Exactly solvable pieces for the mixed-spin (1/2, 1) Heisenberg model on a modulated honeycomb lattice, J = (1, 1/3)

Spins 1/2 (A and C sites) and 1 (B sites) sit on an infinite honeycomb lattice with a periodic pattern of couplings. Its 2D cell has six sites (A1 to A3, B, C1, C2), and B(0,−1) is B shifted by (0,−1) cells. Each cell's nine bonds form two symmetry classes:
class 1, J₁ = 1: A1–B, A2–B(0,−1), A3–B (making three-arm stars)
class 2, J₂ = 1/3: A1–C1, A1–C2(1,0), A2–C1, A2–C2, A3–C1(−1,1), A3–C2 (making a connected net)
H = Σ J Sᵢ·Sⱼ counts each bond once, with ħ = 1. Bound the ground-state energy per site, e.

Decimal bounds are rounded outwards (lower ones down, upper ones up). Gaps and percentages come from the printed numbers.

Let cₖ be the mean of ⟨S·S⟩ over class k. The classes have 1/2 and 1 bonds per site, so e = (1/2)c₁ + (1/3)c₂. An operator inequality on a small piece, averaged over its symmetry copies, constrains c₁ and c₂ in any state. Minimizing e under such constraints gives a lower bound. A piece's sites are numbered as listed, and a sum of spins shares its letter with its quantum number.

Single bonds allow −1 ≤ c₁ ≤ 1/2 for spins 1/2 and 1 and −3/4 ≤ c₂ ≤ 1/4 for spins 1/2 and 1/2, so e ≥ −3/4, with the optimum c = (−1, −3/4).

Stars.
(a) On the three-arm star {B, A1, A3, A2(0,1)}, K = S₂+S₃+S₄ and T = S₁+K give S₁·K = (1/2)T(T+1) − (1/2)K(K+1) − 1, with minimum −5/2 at (K, T) = (3/2, 1/2) (next −1 at (1/2, 1/2) and (3/2, 3/2), then 1/2 at (1/2, 3/2)). Its three bonds of class 1 give 3c₁ ≥ −5/2, which the last optimum's −3 violates.
(b) On the three-arm star {A1, C1, C2(1,0), B}, K = S₂+S₃+S₄ and T = S₁+K give S₁·K = (1/2)T(T+1) − (1/2)K(K+1) − 3/8, with minimum −3/2 at (K, T) = (2, 3/2) (next −1 at (1, 1/2), then 0 at (0, 1/2)). Its bonds 1–4 (class 1) and 1–2, 1–3 (class 2) give c₁ + 2c₂ ≥ −3/2, which the last optimum's −5/2 violates.
By (a) and (b), e = (1/9)(3c₁) + (1/6)(c₁ + 2c₂) ≥ −5/18 − 1/4 = −19/36, now at c = (−5/6, −1/3).

Trial states give upper bounds.
Put B, C1 and C2 down and A1, A2 and A3 up in every cell. Then 3 of 3 and 6 of 6 bonds are antiparallel, so c = (−1/2, −1/4) and e ≤ −1/3 < −0.3333.
On each antiparallel bond, with i up and j down, now apply exp(−2iθ SˣᵢSʸⱼ), and write s = sin θ, u = cos θ. These gates commute, and a partner of spin S shortens a site's mean spin by u^(2S). Summing 2S over a site's partners gives m = 4 (A1, A2, A3) and 3 (B, C1, C2). With g = uᵐ⁻¹, a gated bond's ⟨S·S⟩ is multiplied by gᵢgⱼ + s(gᵢ + gⱼ):
  c₁ = −(1/2)u⁵ − (1/2)su² − (1/2)su³
  c₂ = −(1/4)u⁵ − (1/4)su² − (1/4)su³
At s = 0.31, c ≈ (−0.6617, −0.3308) and e ≤ −0.4411.
Or isolate the three-arm star {B, A1, A3, A2(0,1)}, repeated in every cell, and leave the other two spins unpolarized. Rotation-averaged ground states make all other bonds vanish. On {B, A1, A3, A2(0,1)}, the levels are those of (a). So e ≤ (−5/2)/6 = −5/12 < −0.4166.

Each row keeps the pieces above it, except in the last column. Gaps run from the exact fractions above to the −0.4411 of the gated state, relative to its magnitude.
pieces added | inequalities kept for these pieces (the strongest for each left side) | e ≥ | gap | e ≥ from these and single bonds
single bonds | 4 | −0.7500 | 70% | −0.7500
stars | 4 | −0.5278 | 20% | −0.5278
Of the inequalities kept in all rows together, two aren't printed above, as no bound in the table needs them.

So −0.5278 ≤ e ≤ −0.4411. The gated state leaves slack 0.5149 in (a) and 0.1767 in (b). Multiplied by 1/9 and 1/6, that is 66% and 34% of the gap of 0.0867. With e ≤ −0.4411, the inequalities above force −0.834 ≤ c₁ ≤ −0.573; −0.464 ≤ c₂ ≤ −0.073. Separable pairs have c₁ ≥ −1/2, so there are entangled bonds in class 1.

Varying J₂ alone also uses:
  3c₂ ≥ −5/4, from equal weights on the three-arm star {C1, A1, A2, A3(1,−1)}
The bound is then a broken line:
J₂ | optimal c | e ≥
0 to 1 | (−5/6, −1/3) | −5/12 − (1/3)J₂
1 to 2 | (−2/3, −5/12) | −1/3 − (5/12)J₂